Ground-state bootstrap of a triangle of double wells

On the whole of ℝ³, with ħ = 1, H = 0.25p_x² + 0.5p_y² + 0.5p_z² + V and
  V = −(x² + y² + z²) + 0.25(x⁴ + y⁴ + z⁴) + 2xy + 0.25[(x − z)⁴ + (y − z)⁴].
Bound the ground energy E₀ on both sides.

Bounds, including derived ones, are rounded outwards (lower ones down, upper ones up). Widths and growth factors come from the printed numbers.

Expanded, V = 0.5x⁴ − x³z + 1.5x²z² − xz³ + 0.5y⁴ − y³z + 1.5y²z² − yz³ + 0.75z⁴ − x² + 2xy − y² − z². The ground state is invariant under (x, y, z) → (−x, −y, −z). The partial derivatives of V are
  V_x = 2x³ − 3x²z + 3xz² − z³ − 2x + 2y
  V_y = 2y³ − 3y²z + 3yz² − z³ + 2x − 2y
  V_z = −x³ + 3x²z − 3xz² − y³ + 3y²z − 3yz² + 3z³ − 2z
Stationarity, ⟨[H, O]⟩ = 0, gives
  O = xp_x: ⟨p_x²⟩ = 4⟨x⁴⟩ − 6⟨x³z⟩ + 6⟨x²z²⟩ − 2⟨xz³⟩ − 4⟨x²⟩ + 4⟨xy⟩
  O = yp_y: ⟨p_y²⟩ = 2⟨y⁴⟩ − 3⟨y³z⟩ + 3⟨y²z²⟩ − ⟨yz³⟩ + 2⟨xy⟩ − 2⟨y²⟩
  O = zp_z: ⟨p_z²⟩ = −⟨x³z⟩ + 3⟨x²z²⟩ − 3⟨xz³⟩ − ⟨y³z⟩ + 3⟨y²z²⟩ − 3⟨yz³⟩ + 3⟨z⁴⟩ − 2⟨z²⟩
  O = 2xp_y − yp_x: −2⟨x³y⟩ + 3⟨x²yz⟩ + 4⟨xy³⟩ − 6⟨xy²z⟩ + 3⟨xyz²⟩ − 2⟨xz³⟩ + ⟨yz³⟩ + 4⟨x²⟩ − 2⟨xy⟩ − 2⟨y²⟩ = 0
  O = 2xp_z − zp_x: −2⟨x⁴⟩ + 4⟨x³z⟩ − 3⟨x²z²⟩ − 2⟨xy³⟩ + 6⟨xy²z⟩ − 6⟨xyz²⟩ + 3⟨xz³⟩ + ⟨z⁴⟩ − 2⟨xz⟩ − 2⟨yz⟩ = 0
So E₀ = ⟨ε⟩, with ε = 1.5x⁴ − 3x³z + 4.5x²z² − 3xz³ + 1.5y⁴ − 3y³z + 4.5y²z² − 3yz³ + 2.25z⁴ − 2x² + 4xy − 2y² − 2z².

Every state has ⟨O†O⟩ ≥ 0, and the ground state also has ⟨O†[H, O]⟩ ≥ 0, as O cannot lower its energy. For O = ∂_x + W, with a polynomial W, these are ⟨P⟩ ≥ 0 and ⟨N⟩ ≥ 0, where
  P = 2xV_x + W² − W_x, N = ½V_xx − 2WV_x + 0.25W_x² + 0.5W_y² + 0.5W_z², and likewise in the other variables, with their own ⟨p²⟩ from above as the first term of P.

From below:
  O = ∂_x + 1.1x + y − 0.6z: P₁ = 4x⁴ − 6x³z + 6x²z² − 2xz³ − 2.79x² + 6.2xy − 1.32xz + y² − 1.2yz + 0.36z² − 1.1
  O = ∂_y + x + 1.1y − 0.6z: P₂ = 2y⁴ − 3y³z + 3y²z² − yz³ + x² + 4.2xy − 1.2xz − 0.79y² − 1.32yz + 0.36z² − 1.1
  O = ∂_z − 0.6x − 0.6y + 2.1z: P₃ = −x³z + 3x²z² − 3xz³ − y³z + 3y²z² − 3yz³ + 3z⁴ + 0.36x² + 0.72xy − 2.52xz + 0.36y² − 2.52yz + 2.41z² − 2.1
  ε − 0.25P₁ − 0.5P₂ − 0.5P₃ = 0.5x⁴ − x³z + 1.5x²z² − xz³ + 0.5y⁴ − y³z + 1.5y²z² − yz³ + 0.75z⁴ − 1.9825x² − 0.01xy + 2.19xz − 2.035y² + 2.22yz − 3.475z² + 1.875
This equals −2.4 + Σ vᵀGv, where the positive pivots of G's Gaussian elimination show that it is a sum of squares:
  v = (z², yz, y², xz, x², 1), G = [0.75, −0.5, 0.4, −0.5, 0.4, −1.7375; −0.5, 0.7, −0.5, 0, 0, 1.11; 0.4, −0.5, 0.5, 0, 0, −1.0225; −0.5, 0, 0, 0.7, −0.5, 1.095; 0.4, 0, 0, −0.5, 0.5, −0.99625; −1.7375, 1.11, −1.0225, 1.095, −0.99625, 4.275], pivots ≈ 0.75, 0.37, 0.14, 0.042, 0.063, 0.026
  v = (y, x), G = [0.01, −0.005; −0.005, 0.01], pivots ≈ 0.010, 0.0075
Hence E₀ ≥ −2.4.

Give weight 1 to x, y and z and weight 2 to each momentum. Both conditions, for all O up to a total weight, and stationarity, for products of two such O, form a semidefinite program in the moments. Its least and greatest ⟨H⟩ bound E₀, and its duals are checked exactly. The width between the bounds is relative to the zero-point energy, E₀ − min V ≈ 3.61.

constraints | free moments | lower | upper | width | seconds
⟨V⟩ with position moments only | 21 | −4.0001 | none | — | 0.02
weight 2, without ⟨O†[H, O]⟩ ≥ 0 | 18 | −2.17 | none | — | 0.03
weight 2 (13 operators) | 18 | −2.17 | 0.93 | 0.86 | 0.05
weight 3 (32 operators) | 52 | −0.488 | 0.34 | 0.23 | 0.2
weight 4 (71 operators) | 109 | −0.3955 | −0.295 | 0.028 | 2
weight 5 (140 operators) | 225 | −0.38971 | −0.371 | 0.0052 | 35

Trial states give E₀ ≤ −0.03 (Hartree product) and E₀ ≤ −0.38941 (34 oscillator states a variable). The bootstrap's upper bound passes the first at weight 4.

With constraints left out at weight 4, each bound's distance from the opposite end of the best interval, [−0.38971, −0.38941], grows by the factor in brackets:

restriction | lower | upper
momenta appear in no product | −0.68 (×48) | 0.70 (×12)
⟨O†O⟩ only without momenta | −0.90 (×84) | −0.005 (×4.1)
⟨O†[H, O]⟩ ≥ 0 only to weight 3, stationarity kept | −0.488 (×16) | 0.34 (×7.7)
no O of weight 4 acts on x | −0.440 (×8.3) | 0.04 (×4.5)
no O of weight 4 acts on z | −0.410 (×3.4) | −0.06 (×3.5)

The same constraints bound other means. The further columns are uncertified.

mean of | certified at weight 4 | a loose optimum at weight 2, without ⟨O†[H, O]⟩ ≥ 0 | Hartree product state
x² | [1.24, 1.47] | 1.817 | 1.43
y² | [1.24, 1.41] | 1.89 | 1.38
z² | [0.269, 0.325] | 0.29 | 0.18
xy | [−1.22, −0.97] | −1.57 | −1.23
yz | [0.070, 0.106] | 0.096 | −0.0043
xz | [0.091, 0.109] | 0.069 | 0.0045
x⁴ | [2.50, 3.06] | 3.470 | 2.74
p_x² | [1.23, 1.63] | 0.57 | 1.82

The loose optimum has ⟨x⁴⟩/⟨x²⟩² = 1.05, while the true ratio is in [1.15, 2.00]. O = x − 0.41y − 0.06x³ + 0.16x²y has zero mean, ⟨O[H, O]⟩ ≤ 0.1309 and ⟨O²⟩ ≥ 1.2684, so E₁ − E₀ ≤ 0.104 (diagonalization gives 0.037). The variance of y is at least 1.24, so the dipole sum rule makes its polarizability at least 4 × 1.24² ≥ 6.150.